Three-index conditions on a few orbitals: disulfur monoxide (SSO) with S1–O at 2.1 Å, (6e, 5o)

The model geometry is Cs, with these bond lengths in Å: S1–O 1.47; S1–S2 1.90. Angle: S2–S1–O 118°. From there S1–O is set to 2.1 Å, the pieces moving rigidly. H is the Coulomb Hamiltonian of 6 electrons in the 5 natural orbitals of a ¹A′ CASSCF/cc-pVDZ solution, with 17 inner orbitals (15 a′, 2 a″) kept full. This finite model is defined by its integrals in double precision, and its lower bounds say nothing about the continuum.

Orbitals (Cs labels; main atomic weights):
1 (a″): π(S1–S2); S1 3p 69%, S2 3p 29%
2 (a′): σ(S1–O); O 2p 56%, S1 3p 33%
3 (a″): mixed π; O 2p 57%, S2 3p 36%
4 (a″): π*(S1–O, S1–S2); O 2p 41%, S2 3p 35%
5 (a′): σ*(S1–O); S1 3p 45%, O 2p 41%

The determinant Φ with occupations |22200⟩ lies at −869.6370 hartree. E is H's lowest singlet eigenvalue, in millihartree (mEh) from there, and −E will be called the correlation energy. On which orbitals must T1 and T2′ be imposed to mend the DQG lower bound?

Energy bounds are rounded outwards (lower ones down, upper ones up). The gaps and percentages that follow come from the printed numbers.

⟨H⟩ is linear in the one- and two-electron density matrices (the moments), so its minimum under conditions that every state obeys is a lower bound, here certified in interval arithmetic. The minimizing moments are called the optimum. With annihilators a, occupations n = a†a and their total N, ⟨B†B⟩ ≥ 0 for any linear combination B of monomials aa (D), a†a† (Q) or a†a (G). For aaa (T1) or a†aa (T2), the three-electron terms cancel in ⟨B†B + BB†⟩ ≥ 0. T2′ is ⟨B†B + CC†⟩ ≥ 0, where C is of type a†aa and B adds single annihilators to it. The moments are spin-invariant, and obey the sum rules ⟨X(N − 6)⟩ = ⟨XS_z⟩ = 0 for X = 1 or a†a.

Full CI (28 ¹A′ functions) gives a state Ψ with the leading weights |22200⟩ 0.649, |22020⟩ 0.216, |20202⟩ 0.046, |21111⟩ 0.044, |20022⟩ 0.034, |11211⟩ 0.0030 and occupations 1.990, 1.788, 1.449, 0.560, 0.214. Ψ proves E ≤ −219.286 and is numerically exact, so a lower bound's gap to that is its own slack. DQG gives E ≥ −227.74 in 0.05 s, a gap of 8.454 mEh, or 3.9% of the correlation energy.

Restricted to k orbitals, T1 and T2′ are matrices with one row for each operator, or k(2k² − k + 1) spin-adapted rows. The DQG optimum, with (uncertified) occupations 1.980, 1.786, 1.514, 0.491, 0.229, violates them by over 10⁻⁵ on 5 of the 10 pairs, 10 of the 10 triples and 5 of the 5 quadruples of orbitals. An eigenvalue is the least value of a condition's mean square over B with coefficients of norm 1. Each line below adds the conditions on one of the most violated sets to DQG, or on all sets of a size at once, as separate matrices.
orbitals | rows | lowest eigenvalue | E ≥ | DQG gap closed
{2,4} | 14 | −0.018 | −227.50 | 2.8%
{3,5} | 14 | −0.0088 | −227.70 | 0.5%
{2,3,4} | 48 | −0.020 | −227.10 | 7.6%
{2,4,5} | 48 | −0.019 | −227.10 | 7.6%
{1,2,4} | 48 | −0.018 | −227.47 | 3.2%
{2,3,4,5} | 116 | −0.041 | −224.03 | 44%
{1,2,4,5} | 116 | −0.021 | −226.57 | 14%
{1,2,3,4} | 116 | −0.020 | −226.42 | 16%
{1,3,4,5} | 116 | −0.015 | −226.34 | 17%
all pairs | 140 | – | −227.38 | 4.3%
all triples | 480 | – | −226.49 | 15%
all quadruples | 580 | – | −223.39 | 51%

Now grow the best of those quadruples, 2 [σ(S1–O)], 3 [mixed π], 4 [π*(S1–O, S1–S2)] and 5 [σ*(S1–O)], by adding each time the orbital that exposes the lowest eigenvalue. The DQG optimum violates T1 on the set. Take B₁ = a₅↑a₄↑a₃↓ and B₂ = a₅↓a₅↑a₂↑ (braces are anticommutators).
rounded mean of | Ψ | DQG
{B₁†, B₁} = n₃↓n₄↑n₅↑ + (1−n₃↓)(1−n₄↑)(1−n₅↑) = 1 − n₃↓ − n₄↑ − n₅↑ + n₃↓n₄↑ + n₃↓n₅↑ + n₄↑n₅↑ | 0.002 | 0.000
{B₂†, B₂} = n₂↑n₅↑n₅↓ + (1−n₂↑)(1−n₅↑)(1−n₅↓) | 0.001 | −0.002
{B₁†, B₂} = −[n₅↑ + (1−n₅↑)]a†₃↓a†₄↑a₅↓a₂↑ = −a†₃↓a†₄↑a₅↓a₂↑ | 0.000 | −0.011
The last column's −0.002 for B₂ is already impossible, and the cross term makes it worse. For B = B₁ + B₂, ⟨B†B + BB†⟩ = 0.000 − 0.002 − 2×0.011 = −0.024, against 0.003 in Ψ.
The DQG optimum violates T2′ on the set. Take B₁ = a†₅↓a₄↑a₃↑ and B₂ = a†₃↓a₃↑a₂↑.
rounded mean of | Ψ | DQG
{B₁†, B₁} = n₃↑n₄↑(1−n₅↓) + (1−n₃↑)(1−n₄↑)n₅↓ = n₅↓ + n₃↑n₄↑ − n₃↑n₅↓ − n₄↑n₅↓ | 0.004 | 0.001
{B₂†, B₂} = n₂↑n₃↑(1−n₃↓) + (1−n₂↑)(1−n₃↑)n₃↓ | 0.002 | −0.002
{B₁†, B₂} = −[n₃↑ + (1−n₃↑)]a†₃↓a†₄↑a₅↓a₂↑ = −a†₃↓a†₄↑a₅↓a₂↑ | 0.000 | −0.011
The last column's −0.002 for B₂ is already impossible, and the cross term makes it worse. For B = B₁ + B₂, ⟨B†B + BB†⟩ = 0.001 − 0.002 − 2×0.011 = −0.023, against 0.006 in Ψ. With 116 rows on {2,3,4,5} (0.1 s), E ≥ −224.03: 44% of the DQG gap is closed.

Orbital 1 [π(S1–S2)] comes last. The previous optimum violates T1 on the enlarged set. Take B₁ = a₃↓a₃↑a₁↑, B₂ = a₄↓a₄↑a₁↑ and B₃ = a₄↓a₃↑a₁↑.
rounded mean of | Ψ | optimum
{B₁†, B₁} = n₁↑n₃↑n₃↓ + (1−n₁↑)(1−n₃↑)(1−n₃↓) = 1 − n₁↑ − n₃↑ − n₃↓ + n₁↑n₃↑ + n₁↑n₃↓ + n₃↑n₃↓ | 0.6968 | 0.7143
{B₂†, B₂} = n₁↑n₄↑n₄↓ + (1−n₁↑)(1−n₄↑)(1−n₄↓) | 0.2528 | 0.2233
{B₃†, B₃} = n₁↑n₃↑n₄↓ + (1−n₁↑)(1−n₃↑)(1−n₄↓) | 0.0138 | 0.0165
{B₁†, B₂} = [n₁↑ + (1−n₁↑)]a†₃↑a†₃↓a₄↓a₄↑ = a†₃↑a†₃↓a₄↓a₄↑ | −0.4129 | −0.3953
{B₁†, B₃} = [n₁↑n₃↑ − (1−n₁↑)(1−n₃↑)]a†₃↓a₄↓ = −(1 − n₁↑ − n₃↑)a†₃↓a₄↓ | −0.0146 | 0.0008
{B₂†, B₃} = [n₁↑n₄↓ − (1−n₁↑)(1−n₄↓)]a†₄↑a₃↑ = −(1 − n₁↑ − n₄↓)a†₄↑a₃↑ | 0.0147 | 0.0101
For B = 4B₁ + 7B₂ − 4B₃, the last column gives ⟨B†B + BB†⟩ = 16×0.7143 + 49×0.2233 + 16×0.0165 − 56×0.3953 − 32×0.0008 − 56×0.0101 = −0.0935, against 0.2784 in Ψ.
The previous optimum violates T2′ on the enlarged set. Take B₁ = a†₁↓a₃↑a₂↑, B₂ = a†₅↓a₅↑a₂↑ and B₃ = a†₃↓a₃↑a₂↑.
rounded mean of | Ψ | optimum
{B₁†, B₁} = (1−n₁↓)n₂↑n₃↑ + n₁↓(1−n₂↑)(1−n₃↑) = n₁↓ − n₁↓n₂↑ − n₁↓n₃↑ + n₂↑n₃↑ | 0.0376 | 0.0267
{B₂†, B₂} = n₂↑n₅↑(1−n₅↓) + (1−n₂↑)(1−n₅↑)n₅↓ | 0.0212 | 0.0195
{B₃†, B₃} = n₂↑n₃↑(1−n₃↓) + (1−n₂↑)(1−n₃↑)n₃↓ | 0.0017 | 0.0045
{B₁†, B₂} = [n₂↑ + (1−n₂↑)]a†₃↑a†₅↓a₅↑a₁↓ = a†₃↑a†₅↓a₅↑a₁↓ | 0.0023 | 0.0077
{B₁†, B₃} = −[n₂↑n₃↑ − (1−n₂↑)(1−n₃↑)]a†₃↓a₁↓ = (1 − n₂↑ − n₃↑)a†₃↓a₁↓ | −0.0037 | −0.0111
{B₂†, B₃} = [n₂↑ + (1−n₂↑)]a†₃↓a†₅↑a₅↓a₃↑ = a†₃↓a†₅↑a₅↓a₃↑ | 0.0008 | 0.0032
For B = B₁ − B₂ + 2B₃, the last column gives ⟨B†B + BB†⟩ = 0.0267 + 0.0195 + 4×0.0045 − 2×0.0077 − 4×0.0111 − 4×0.0032 = −0.0084, against 0.0430 in Ψ. With 230 rows on {1,2,3,4,5} (0.2 s), E ≥ −220.995: 80% of the DQG gap is closed, and 1.709 mEh (0.78% of the correlation energy) is left.

Leaving one orbital out loses part of the full gain, from DQG to T1 and T2′ on all orbitals:
orbital | occupation in Ψ | E ≥ | share of the full gain lost
1 [π(S1–S2)] | 1.990 | −224.03 | 45%
2 [σ(S1–O)] | 1.788 | −226.34 | 79%
3 [mixed π] | 1.449 | −226.57 | 83%
4 [π*(S1–O, S1–S2)] | 0.560 | −226.48 | 81%
5 [σ*(S1–O)] | 0.214 | −226.42 | 80%

So 4 of the 5 orbitals, with 50% of the rows, bring 55% of what all 5 gain.